Freezing one spin at a time: a lower bound for an octagonal bipyramid in the Hubbard model

The 10 sites have one orbital each, and the 24 bonds are 1–2–…–9, 1–8, 1–9, 1–10, 2–9, 2–10, 3–9, 3–10, 4–9, 4–10, 5–9, 5–10, 6–9, 6–10, 7–9, 7–10 and 8–10. The Hamiltonian is H = −t Σ hᵢⱼ + U Σ nᵢ↑nᵢ↓, where hᵢⱼ = Σσ (c†ᵢσ cⱼσ + h.c.) hops along a bond. Here t = 1 and U = 4, so energies are in units of t.

We bound E₀, the lowest energy of this finite lattice model with 10 electrons, from below using only 10×10 matrices.

Bounds are rounded outwards (lower ones down, upper ones up), unless marked “about”. Gaps and percentages come from the printed numbers.

The one-electron levels are −5.123, −1.414 (twice), 0 (three times), 1.414 (twice), 2 and 3.123, so 10 free electrons leave an open shell, with four in the three orbitals at 0. Minimizing the one-body part and the interaction separately gives about −15.90. From above, the best determinant found, which breaks spin symmetry with |n↑ − n↓| up to 0.68, gives −7.207 and a Lanczos vector of spin 0 over 63,504 determinants gives E₀ ≤ −8.441, a correlation energy of 1.234.

Every multiplet has a state with five electrons of each spin. Write H = H↑ + H↓, where H↑ has the up spins' one-body terms and half of the interaction. The down electrons don't move in H↑ (a Falicov–Kimball model), so its minimum is found by freezing them on five sites, raising those by 2, and filling the lowest five levels. H↓ has the same minimum. There are 252 patterns, in 18 symmetry classes, and all were bounded in interval arithmetic in <0.01 s. These are the lowest eight and the highest two. A bond is cut if just one of its ends holds a frozen electron.

frozen on | equivalent patterns | bonds cut | moving electrons there | energy ≥
{1, 2, 3, 5, 7} | 8 | 16 | 1.21 | −4.8908
{1, 3, 5, 7, 9} | 4 | 16 | 1.11 | −4.8867
{1, 3, 6, 9, 10} | 8 | 16 | 1.03 | −4.8671
{1, 3, 5, 9, 10} | 8 | 16 | 1.00 | −4.8191
{1, 2, 3, 4, 6} | 16 | 14 | 1.14 | −4.7243
{1, 2, 5, 9, 10} | 16 | 14 | 1.23 | −4.6152
{1, 2, 3, 5, 6} | 16 | 14 | 1.24 | −4.5592
{1, 2, 3, 9, 10} | 8 | 12 | 1.35 | −4.5496
{1, 2, 4, 5, 9} | 16 | 12 | 1.27 | −4.2017
{1, 2, 3, 4, 9} | 16 | 10 | 1.47 | −4.1746

With {1, 2, 3, 5, 7} frozen, the filled levels are −4.476, −0.732, −0.401, 0 and 0.718, and the next is 2.000. No pattern cuts more than its 16 bonds. Before rounding, the filled levels add up to the table's first energy, so E₀ ≥ 2×(−4.8908) = −9.7816. That closes 82% of the distance from −15.90 to the upper bound and leaves 109% of the correlation energy.

Nothing yet makes the frozen and the moving electrons share one density, as the two spins do at Sᶻ = 0 in any multiplet. Adding Σ wᵢ(nᵢ↑ − nᵢ↓) to H↑ and subtracting it from H↓ leaves H unchanged, and keeps the halves mirror images. A moving electron now pays wᵢ and a frozen one −wᵢ. The table gives mean densities per spin and site for the pattern above, each rounded on its own, and tuned values of w, with w₁ = 0.

equivalent sites | frozen | moving | trial state | w
1, 2, 3, 4, 5, 6, 7, 8 | 5/8 | 0.44 | 0.51 | 0
9, 10 | 0 | 0.73 | 0.46 | 0.01

lowest patterns now | bonds cut | filled levels' sum ≥ | Σw over the pattern | energy ≥
{1, 3, 6, 9, 10} | 16 | −4.8641 | 0.02 | −4.8841
{1, 3, 5, 7, 9} | 16 | −4.8735 | 0.01 | −4.8835
{1, 2, 3, 5, 7} | 16 | −4.8761 | 0 | −4.8761
{1, 3, 5, 9, 10} | 16 | −4.8161 | 0.02 | −4.8361
{1, 2, 3, 4, 6} | 14 | −4.7095 | 0 | −4.7095
{1, 2, 5, 9, 10} | 14 | −4.6120 | 0.02 | −4.6320

So E₀ ≥ 2×(−4.8841) = −9.7682, and the gap shrinks by 1%, to 108% of the correlation energy. For other U and electron numbers N the same steps give:

U | N | a lowest pattern at w = 0 | bonds cut | E₀ ≥ | with tuned w | E₀ ≤ (determinant)
−4 | 10 | {1, 3, 5, 9, 10} | 16 | −29.782 | −29.782 | −27.820
0.5 | 10 | {1, 2, 3, 5, 7} | 16 | −14.985 | −14.946 | −14.731
2 | 10 | {1, 2, 3, 5, 7} | 16 | −12.510 | −12.397 | −11.281
8 | 10 | {1, 3, 5, 9, 10} | 16 | −6.759 | −6.546 | −3.871
16 | 10 | {1, 3, 5, 9, 10} | 16 | −3.998 | −3.734 | −1.993
4 | 4 | {1, 5} | 8 | −12.598 | −12.471 | −11.990
4 | 6 | {1, 9, 10} | 16 | −13.753 | −13.492 | −12.211
4 | 8 | {1, 3, 9, 10} | 16 | −12.808 | −12.625 | −10.618
4 | 12 | {1, 2, 3, 5, 6, 9} | 12 | −3.745 | −3.612 | −1.473
4 | 14 | {1, 2, 3, 4, 5, 9, 10} | 8 | 4.243 | 4.425 | 5.795
4 | 16 | {1, 2, 3, 4, 5, 6, 9, 10} | 6 | 14.312 | 14.685 | 15.346